Slowest relaxation of a stirred mixture of 3 species

N particles react by
2A ⇌ B + C, k = 12 forward, 27 back
A + B ⇌ B + C, k = 2 forward, 3 back
A + C ⇌ 2C, k = 6 forward, 9 back
at rates k·nn′/N, or k·n(n − 1)/N for like reactants. Bound the master equation's least nonzero decay rate Δ, over all compositions, as N → ∞.

All bounds are rounded outwards (lower ones down, upper ones up). The percentage width comes from the printed bounds.

Write dp/dt = −Hp/N. Detailed balance holds at A:B:C = 3:2:2, so H is similar to a sum of positive terms hᵢⱼ, one for each pair of particles. Two particles: H = [[24,0,−27], [0,2,−3], [−24,−2,30]] on AA,AB,BC; H = [[6,−18], [−6,18]] on AC,CC; and H = 0 on any other pair. So a pair term has norm at most 52.699.

Upper bounds. The fractions obey a′ = −24a² − 2ab − 6ac + 57bc + 9c², b′ = 12a² − 27bc, c′ = 12a² + 2ab + 6ac − 30bc − 9c². Near an equilibrium, linear observables are eigenfunctions up to an error of order 1/√N, so each nonzero eigenvalue x of the linearized dynamics is at least Δ. Among the species present, its matrix is minus the Jacobian. For absent species it is instead minus the rate matrix of one such particle in that background, which counts as lost when a reaction leaves two of them. For example, by composition A:B:C,
0:1:0 has [[2,0,−3], [0,0,0], [−2,0,30]], x(x² − 32x + 54) = 0, so Δ ≤ 16 − √202 ≤ 1.788.
3:2:2 has [[160,−108,−132], [−72,54,54], [−88,54,78]]/7, x(7x² − 292x + 432) = 0, so Δ ≤ 1.537.

Lower bounds. H² sums products of pair terms that coincide (≥ 0), share one particle (T) or are disjoint (R ≥ 0). If T + tR ≥ κH for n particles and some fixed t, averaging over the n-subsets of N particles gives T + tR(n − 3)/(N − 3) ≥ κH(N − 2)/(n − 2). For large N the left side is at most H², so Δ ≥ κ/(n − 2). For n = 3, κ is the least generalized eigenvalue away from the zero mode. On the class of connected states on which H acts:
AAA,AAB,AAC,ABB,ABC,ACC,BBC,BCC,CCC: H = [[72,0,0,0,−27,0,0,0,0], [0,28,0,0,−3,0,−54,0,0], [0,0,36,0,0,−18,0,−54,0], [0,0,0,4,0,0,−6,0,0], [−72,−4,0,0,38,0,0,−24,0], [0,0,−12,0,0,30,0,0,−54], [0,−24,0,−4,0,0,60,0,0], [0,0,−24,0,−8,0,0,78,0], [0,0,0,0,0,−12,0,0,54]], T = [[3456,0,0,0,−1512,0,0,648,0], [0,848,0,108,−102,0,−1836,72,0], [0,0,1296,0,378,−756,0,−3240,972], [0,72,0,20,0,0,−192,0,0], [−4032,−136,504,0,1884,0,216,−2160,0], [0,0,−504,0,0,1044,0,648,−3240], [0,−816,0,−128,72,0,1812,0,0], [576,32,−1440,0,−720,432,0,4032,0], [0,0,144,0,0,−720,0,0,2268]], κ = −20.26
That proves nothing.

Lower bounds on Δ as n grows. Knabe's version uses only the n-particle gap ε and the pair term's norm, and the other columns are κ/(n − 2):
n | largest matrix | gap ε of H ≥ | Knabe (ε − 52.699)/(n − 2) | t = 0 | t = 1 | t = 100 | seconds
3 | 9 | 1.897 | none | fails (≈ −20) | fails (≈ −20) | fails (≈ −20) | 0.01
4 | 14 | 2.76 | none | fails (≈ −9.5) | fails (≈ −7.2) | fails (≈ −3.1) | 0.01
5 | 20 | 3.594 | none | fails (≈ −6.1) | fails (≈ −4.0) | 0.884 | 0.01
7 | 35 | 5.576 | none | fails (≈ −3.4) | fails (≈ −1.8) | 1.27 | 0.02
10 | 65 | 9.397 | none | fails (≈ −1.9) | fails (≈ −0.66) | 1.39 | 0.03
15 | 135 | 16.86 | none | fails (≈ −0.91) | 0.0725 | 1.457 | 0.1
25 | 350 | 32.08 | none | fails (≈ −0.27) | 0.638 | 1.493 | 0.9

So 1.493 ≤ Δ ≤ 1.537, a width of 2.9% of the upper bound. A worst state (uncertified) at n = 25, t = 100 has mean composition 41:30:29%, against 43:29:29% (100% in all before rounding) for the best equilibrium above.